Stretching zero-point energy of fluoro(methoxy)methane

Consider the 8 bonds of fluoro(methoxy)methane (SMILES COCF), with the dihedral F–C–O–C near 70°, leaving out all other motion: 1 is C–F (1.382 Å, a = 2.09 Å⁻¹); 2 is C–O (1.368 Å, a = 2.1 Å⁻¹); 3 is C–O (1.416 Å, a = 2.01 Å⁻¹); 4 is C–H (1.102 Å, a = 1.94 Å⁻¹); 5 is C–H (1.110 Å, a = 1.98 Å⁻¹); 6 is C–H (1.103 Å, a = 1.96 Å⁻¹); 7 is C–H (1.108 Å, a = 1.97 Å⁻¹); 8 is C–H (1.098 Å, a = 1.93 Å⁻¹). With Δrᵢ a bond's extension and aᵢ its Morse parameter, let xᵢ = aᵢΔrᵢ ∈ ℝ, pᵢ = −i∂/∂xᵢ and yᵢ = 1 − exp(−xᵢ). Wilson's kinetic matrix and B3LYP/def2-SVP force constants, rounded and without couplings under 0.4%, give symmetric matrices g and f. In cm⁻¹, H = p·gp + y·fy, with

p·gp = 10p₁² + 10.8p₂² + 9.93p₃² + 68.2p₄² + 71.1p₅² + 69.7p₆² + 70.4p₇² + 67.5p₈² − 4.6p₁p₂ − 3.6p₁p₄ − 3.3p₁p₅ − 3.7p₂p₃ − 3.4p₂p₄ − 4.4p₂p₅ − 4.1p₃p₆ − 4p₃p₇ − 3.2p₃p₈ − 3.8p₄p₅ − 3.5(p₆p₇ + p₆p₈ + p₇p₈),
y·fy = 30800y₁² + 36400y₂² + 34200(y₃² + y₆²) + 35300y₄² + 31700y₅² + 32700y₇² + 36600y₈² + 10000y₁y₂ − 1000y₁y₃ + 2700(y₁y₄ + y₃y₆) + 3100y₁y₅ + 590y₁y₆ + 2200y₂y₃ + 2500y₂y₄ + 3200y₂y₅ − 890y₂y₆ − 360y₂y₇ − 340y₂y₈ − 450y₃y₄ + 3300y₃y₇ + 1900y₃y₈ + 640y₄y₅ + 490y₆y₇ + 400y₆y₈ + 370y₇y₈.

Bound its lowest eigenvalue E. All claims are about this model, not about experiment.

Bounds, including any figure marked "at least", are rounded outwards (lower ones down, upper ones up); within lower bounds, ε and d·η/2 are rounded up, and the bonds' energies down. The percentages below come from the printed numbers.

Uncoupled, each bond would be a Morse oscillator with energy √(gᵢᵢfᵢᵢ) − gᵢᵢ/4, in all 552.477 + 624.293 + 580.275 + 1534.549 + 1483.514 + 1526.512 + 1499.661 + 1554.907 = 9356.188. Since |2gᵢⱼpᵢpⱼ| ≤ ε(gᵢᵢpᵢ² + gⱼⱼpⱼ²) for ε = |gᵢⱼ|/√(gᵢᵢgⱼⱼ), and likewise for f, paying for the cross terms leaves the shares (0.647, 0.456, 0.605, 0.84, 0.83, 0.871, 0.873, 0.886) of the gᵢᵢ and (0.733, 0.711, 0.828, 0.907, 0.892, 0.923, 0.93, 0.956) of the fᵢᵢ. So E ≥ 380.57 + 355.77 + 410.95 + 1340 + 1277.01 + 1369.15 + 1351.76 + 1431.61 = 7916.82, and with one quantum in bond 2 the next level is at least 8620.99.

Completing a square with any vector field F(x) gives p·gp ≥ div F − F·g⁻¹F. Take F = N(y − η) for a matrix N with diagonal d, so that div F = Σdᵢ(1 − yᵢ), and put η = f⁻¹d/2. What remains is a quadratic form, and

E ≥ tr N − d·η/2 whenever f − Nᵀg⁻¹N ⪰ 0.

For N = diag(483, 482, 463.5, 1483.2, 1437.7, 1481, 1459.2, 1510.9) that matrix has the pivots 5860, 12500, 10100, 2080, 1030, 2140, 1550, 0.865, and E ≥ 8800.5 − 81.33. The choice N = √(gf) makes the matrix vanish. Its trace is half the sum of the harmonic frequencies 1037.0, 1128.0, 1284.8, 2988.0, 3003.4, 3094.5, 3108.0, 3159.6, which before their rounding is at least 9401.65. It has d = (539.96, 609.64, 573.28, 1550.00, 1499.25, 1542.69, 1515.93, 1570.93) and η = (0.00556, 0.00618, 0.00586, 0.0214, 0.0228, 0.0221, 0.0226, 0.0211), whose unrounded values give d·η/2 ≤ 89.50.

From above, take the product of exp(−bᵢ(1 − mᵢ)xᵢ + bᵢyᵢ), with b = (55.5, 58.05, 58.69, 22.75, 21.12, 22.15, 21.55, 23.29) and means ⟨y⟩ = m = (0.00577, 0.00638, 0.00599, 0.0214, 0.0229, 0.0221, 0.0226, 0.0211). Its energy is 4635.55 (kinetic) + 4635.19 (variances) + 89.95 (m·fm). Ritz's method multiplies it by polynomials in y. Each distance below is to the best opposite bound, 9312.15 or 9312.36, relative to the anharmonic correction 89.50.

method | bound | distance | time
N diagonal | ≥ 8719.17 | 663% | 40 ms
N on bonds that meet (34 entries) | ≥ 9274.7 | 42% | 80 ms
N full (64 entries) | ≥ 9312.15 | 0.23% | 30 ms
degree 0 (1 function) | ≤ 9360.7 | 54% | 60 ms
degree 2 (45 functions) | ≤ 9314.3 | 2.4% | 60 ms
degree 4 (495 functions) | ≤ 9312.44 | 0.32% | 90 ms
degree 6 (3003 functions) | ≤ 9312.36 | 0.23% | 200 ms

Temple's inequality cannot start, since 8620.99 is 691 below the trial energy. So 9312.15 ≤ E ≤ 9312.36 for fluoro(methoxy)methane, and the uncoupled value is too high by at least 43.

Forcing some entries of N to zero, and maximizing its trace again, shows what the 5 kinds of pair with the largest |NᵢⱼNⱼᵢ| are worth; the loss is the fall in the lower bound. Couplings are relative to the geometric mean of the diagonal, and the correlation of the y's is the Ritz state's.

pairs | bonds | in g | in f | correlation | loss
(2,3) | C–O, C–O | −0.179 | 0.031 | −0.108 | 79
(1,2) | C–F, C–O | −0.221 | 0.149 | −0.186 | 47
(3,7) | C–O, C–H | −0.076 | 0.049 | −0.056 | 22
(1,5) | C–F, C–H | −0.062 | 0.050 | −0.046 | 10
(1,4) | C–F, C–H | −0.069 | 0.041 | −0.046 | 23

For other masses, recalculate the full N, and the Ritz value at degree 6 with b and m adapted to the new g. A deuteron on bond 4 makes g₄₄ = 36.75 and 8904.75 ≤ E ≤ 8904.96. A deuteron on bond 5 makes g₅₅ = 38.34 and 8918.36 ≤ E ≤ 8918.58. A deuteron on bond 6 makes g₆₆ = 37.6 and 8908.43 ≤ E ≤ 8908.65. A deuteron on bond 7 makes g₇₇ = 37.97 and 8915.48 ≤ E ≤ 8915.69. A deuteron on bond 8 makes g₈₈ = 36.37 and 8900.62 ≤ E ≤ 8900.83. In this model deuterium therefore prefers bond 8 (C–H), by at least 3.9 cm⁻¹.

Gaps and ratios use the printed bounds unless stated. Intermediate decimals and uncertified values are each rounded from full precision. The final lower bound is that of the full N, kept to eight decimals.